A ground-state bootstrap for a spin-½ chain with XXZ, ZXX and YY terms

Each site n ∈ ℤ has a spin ½, with Pauli matrices Xₙ, Yₙ, Zₙ, and

H = Σₙ [−XₙXₙ₊₁Zₙ₊₂ − ZₙXₙ₊₁Xₙ₊₂ + 0.75 YₙYₙ₊₁].

Without a trial state, bound ⟨XₙXₙ₊₁Zₙ₊₂⟩ and the energy per site, e, in every translation-invariant ground state.

Bounds are rounded outwards (lower ones down, upper ones up). Widths and percentages come from the printed bounds.

A ground state is stationary and no local operator A can lower its energy, so ⟨[H, A]⟩ = 0 and ⟨A†[H, A]⟩ ≥ 0. Here

[H, Xₙ] = 2i(−0.75Yₙ₋₁Zₙ − 0.75ZₙYₙ₊₁ − Xₙ₋₂Xₙ₋₁Yₙ − YₙXₙ₊₁Xₙ₊₂),
[H, Yₙ] = 2i(Xₙ₋₂Xₙ₋₁Xₙ − Zₙ₋₂Xₙ₋₁Zₙ − Xₙ₋₁ZₙZₙ₊₁ − Zₙ₋₁ZₙXₙ₊₁ + XₙXₙ₊₁Xₙ₊₂ − ZₙXₙ₊₁Zₙ₊₂),
[H, Zₙ] = 2i(0.75Yₙ₋₁Xₙ + 0.75XₙYₙ₊₁ + Zₙ₋₂Xₙ₋₁Yₙ + Xₙ₋₁YₙZₙ₊₁ + Zₙ₋₁YₙXₙ₊₁ + YₙXₙ₊₁Zₙ₊₂).

A semidefinite program over locally translation-invariant density matrices on three spins gives only ⟨XₙXₙ₊₁Zₙ₊₂⟩ ≥ −1. Each line adds one equation, or the real part of one inequality, rescaled and with its strings translated to the origin. It was picked for its gain and brevity, from up to 12 violated ones tried at that step. Its value at the previous optimum and the program's new bound follow. Any last steps that gained almost nothing are left out.
- A = X₂ + 2iY₁Z₂: ⟨15Y₁Y₂ + 6Y₁Y₃ − 26X₁X₂Z₃ − 8X₁Z₂X₃ − 10Z₁X₂X₃⟩ ≤ −6 (was 26.00), and now ⟨XₙXₙ₊₁Zₙ₊₂⟩ ≥ −0.334.
- A = Z₁ − iX₁Y₂: ⟨6Y₁Y₂ + 3Y₁Y₃ − 12X₁X₂Z₃ − 4X₁Z₂X₃ − 8Z₁X₂X₃ + 8Z₁Z₂Z₃⟩ ≤ −3 (was 1.00), and now ⟨XₙXₙ₊₁Zₙ₊₂⟩ ≥ −0.320.

Starting afresh from e ≤ 2.751:
- A = X₂ + iY₁Z₂: ⟨6Y₁Y₂ + 3Y₁Y₃ − 8X₁X₂Z₃ − 4X₁Z₂X₃ − 4Z₁X₂X₃⟩ ≤ −3 (was 25.00), and now e ≤ 0.417.
- A = X₁X₂ + Z₁Z₂: ⟨3Y₁Y₂ − 3Y₁Y₃ − 4X₁X₂Z₃ + 4X₁Z₂X₃ − 4Z₁X₂X₃⟩ ≤ 0 (was 5.33), and now e ≤ −0.016.
- A = X₁ + iZ₁Y₂: ⟨6Y₁Y₂ + 3Y₁Y₃ − 4X₁X₂Z₃ − 4X₁Z₂X₃ − 8Z₁X₂X₃⟩ ≤ −3 (was 2.65), and now e ≤ −0.197.
No short condition was found that clearly improves ⟨XₙXₙ₊₁Zₙ₊₂⟩ ≤ 1.

The state may be averaged over complex conjugation and over the Pauli strings that commute with H, which settles many equations. With the remaining ones that fit the window (for single strings A within it), and the inequalities of all A on k adjacent spins, the bounds are as follows. Widths are those of e, relative to the estimate |e| ≈ 1.46387 from the trial state below.

spins | k | equations | ⟨XₙXₙ₊₁Zₙ₊₂⟩ | e | width / |e| | time
3 | 2 | 0 | −0.303 to 1 | −2.751 to −0.249 | 171% | 0.08 s
4 | 2 | 0 | −0.158 to 0.708 | −1.682 to −0.249 | 98% | 0.08 s
5 | 3 | 0 | 0.154 to 0.578 | −1.682 to −0.776 | 62% | 0.1 s
6 | 4 | 14 | 0.266 to 0.565 | −1.682 to −0.998 | 47% | 2 s
7 | 4 | 44 | 0.294 to 0.521 | −1.552 to −1.042 | 35% | 15 s

A matrix-product state of bond dimension 32 has ⟨XₙXₙ₊₁Zₙ₊₂⟩ = 0.4756 and proves e ≤ −1.46387. On seven spins:

conditions | ⟨XₙXₙ₊₁Zₙ₊₂⟩
equations only | −0.536 to 0.536
equations, k = 1 | −0.496 to 0.536
equations, k = 2 | −0.101 to 0.536
equations, k = 3 | 0.190 to 0.531
equations, k = 4 | 0.294 to 0.521
e ≤ −1.46387 only | 0.417 to 0.536
equations, k = 4, e ≤ −1.46387 | 0.450 to 0.519

The interval from commutators, of width 0.227, is 1.9 times wider than the one from the trial energy, of width 0.119. On seven spins positivity alone gives e ≥ −1.552, and commutators add nothing to these digits. Without a trial state, the best bounds are 0.294 ≤ ⟨XₙXₙ₊₁Zₙ₊₂⟩ ≤ 0.521 and −1.552 ≤ e ≤ −1.042. They come from the first table's row for seven spins. The programs' certificates are not printed.